The order of the low levels of He₃H⁵⁺ (line with spacings R, 2R and R, R = 1.25 bohr)

Two electrons move in the continuum around fixed nuclei: He(1), He(2), H and He(3) lie on a line in that order, with spacings R, 2R and R, where R = 1.25. In atomic units Ĥ = h₁ + h₂ + 1/r₁₂, with h = −∇²/2 − 2/r_He(1) − 2/r_He(2) − 1/r_H − 2/r_He(3). Energies omit the nuclear repulsion, 2/1.25 + 4/1.25 + 2/2.5 + 2/3.75 + 4/3.75 + 4/5 = 8. The point group is C∞v, of whose rotations about the z axis only multiples of 45° are used to sort the states. Levels are numbered 1¹Σ⁺, 2¹Σ⁺, … in each sector. How much of their order can be proved?

Bounds are rounded outwards (lower ones down, upper ones up). Gaps come from the printed numbers.

The states of h below −1.09 are counted by the eigenvalues above 1 of its Birman–Schwinger kernel. Expanding that in 2024 Sturmians, with a bound on the rest, shows that eigenvalue number 29 is at most 0.984, so there are only 28: 10×σ + 6×π + 2×δ + φ. Gaussian orbitals |i⟩ approximate those, and 4×σ + 3×π more allow for correlation. Bounds on their residuals prove h ≥ Σ eᵢ|i⟩⟨i| − 1.09(1 − P), where P projects on all 38. These are the main ones used below, with their radius about the centre of charge, their mean inverse distance from each kind of centre (which shows where they sit) and their e:

orbital | √⟨r²⟩ | ⟨1/r_He(1)⟩ | ⟨1/r_He(2)⟩ | ⟨1/r_H⟩ | ⟨1/r_He(3)⟩ | e
1σ | 1.78 | 1.36 | 1.67 | 0.34 | 0.24 | −4.783
2σ | 2.54 | 0.23 | 0.30 | 1.00 | 1.83 | −3.836
3σ | 2.07 | 1.55 | 1.29 | 0.35 | 0.27 | −3.589
4σ | 1.95 | 0.35 | 0.54 | 1.04 | 0.83 | −2.695

Without repulsion a configuration has its bare energy, the sum of its e. A state with an electron outside P is only known to lie above −4.783 − 1.09 = −5.873, a ceiling on every bound from these orbitals. Bazley's projection restores part of the repulsion: by Cauchy–Schwarz, 1/r₁₂ is at least the operator that is (Q r₁₂ Q)⁻¹ on a set Q of configurations and 0 elsewhere, so that replacement lowers every level. Here Q holds all 1444 products, and the true Ĥ in the same space gives upper bounds (23 s). Each gap is relative to the level's distance below the one-electron ion at −4.780.

level | leading configuration (uncertified) | its bare energy | lower | upper | gap
1¹Σ⁺ | (1σ)² 95% | −4.783 − 4.783 = −9.566 | −8.548 | −8.482 | 1.8%
1³Σ⁺ | 1σ 2σ 99% | −4.783 − 3.836 = −8.619 | −8.362 | −8.354 | 0.22%
2¹Σ⁺ | 1σ 2σ 97% | −4.783 − 3.836 = −8.619 | −8.360 | −8.351 | 0.25%
2³Σ⁺ | 1σ 3σ 97% | −4.783 − 3.589 = −8.372 | −7.702 | −7.679 | 0.79%
3¹Σ⁺ | 1σ 3σ 62% | −4.783 − 3.589 = −8.372 | −7.336 | −7.265 | 2.9%
4¹Σ⁺ | 2σ 3σ 92% | −3.836 − 3.589 = −7.425 | −7.175 | −7.165 | 0.42%
3³Σ⁺ | 2σ 3σ 97% | −3.836 − 3.589 = −7.425 | −7.170 | −7.160 | 0.42%
4³Σ⁺ | 1σ 4σ 95% | −4.783 − 2.695 = −7.478 | −7.101 | −7.089 | 0.52%
5¹Σ⁺ | 1σ 4σ 60% | −4.783 − 2.695 = −7.478 | −7.022 | −6.963 | 2.7%

The same calculation puts every other level at −6.708 or above, so exactly 5·1 + 4·3 = 17 states lie lower, counting each level's spin and spatial degeneracy. The proved order is 1¹Σ⁺ < {1³Σ⁺, 2¹Σ⁺} < 2³Σ⁺ < 3¹Σ⁺ < {4¹Σ⁺, 3³Σ⁺} < 4³Σ⁺ < 5¹Σ⁺, with overlapping enclosures in braces. Repulsion puts 3³Σ⁺ below 5¹Σ⁺, although 2σ 3σ starts 0.053 above 1σ 4σ.

Separate Temple–Lehmann bounds with correlated Gaussians narrow 1¹Σ⁺ to [−8.488614, −8.487755] and 1³Σ⁺ to [−8.354529, −8.354384].

Where one configuration makes up at least half of both a triplet and a singlet of the same symmetry, the best of these enclosures test Hund's rule. The means are those of the pure configuration in each spin:

configuration | levels | ⟨r₁₂⟩ | ⟨1/r₁₂⟩ | singlet − triplet | lower level
1σ 2σ | 1³Σ⁺, 2¹Σ⁺ | 4.02, 4.01 | 0.264, 0.271 | [−0.005616, 0.003529] | undecided
1σ 3σ | 2³Σ⁺, 3¹Σ⁺ | 1.65, 1.09 | 0.706, 1.31 | [0.343, 0.437] | triplet
2σ 3σ | 3³Σ⁺, 4¹Σ⁺ | 4.19, 4.04 | 0.261, 0.308 | [−0.015, 0.005] | undecided
1σ 4σ | 4³Σ⁺, 5¹Σ⁺ | 3.02, 2.99 | 0.394, 0.448 | [0.067, 0.138] | triplet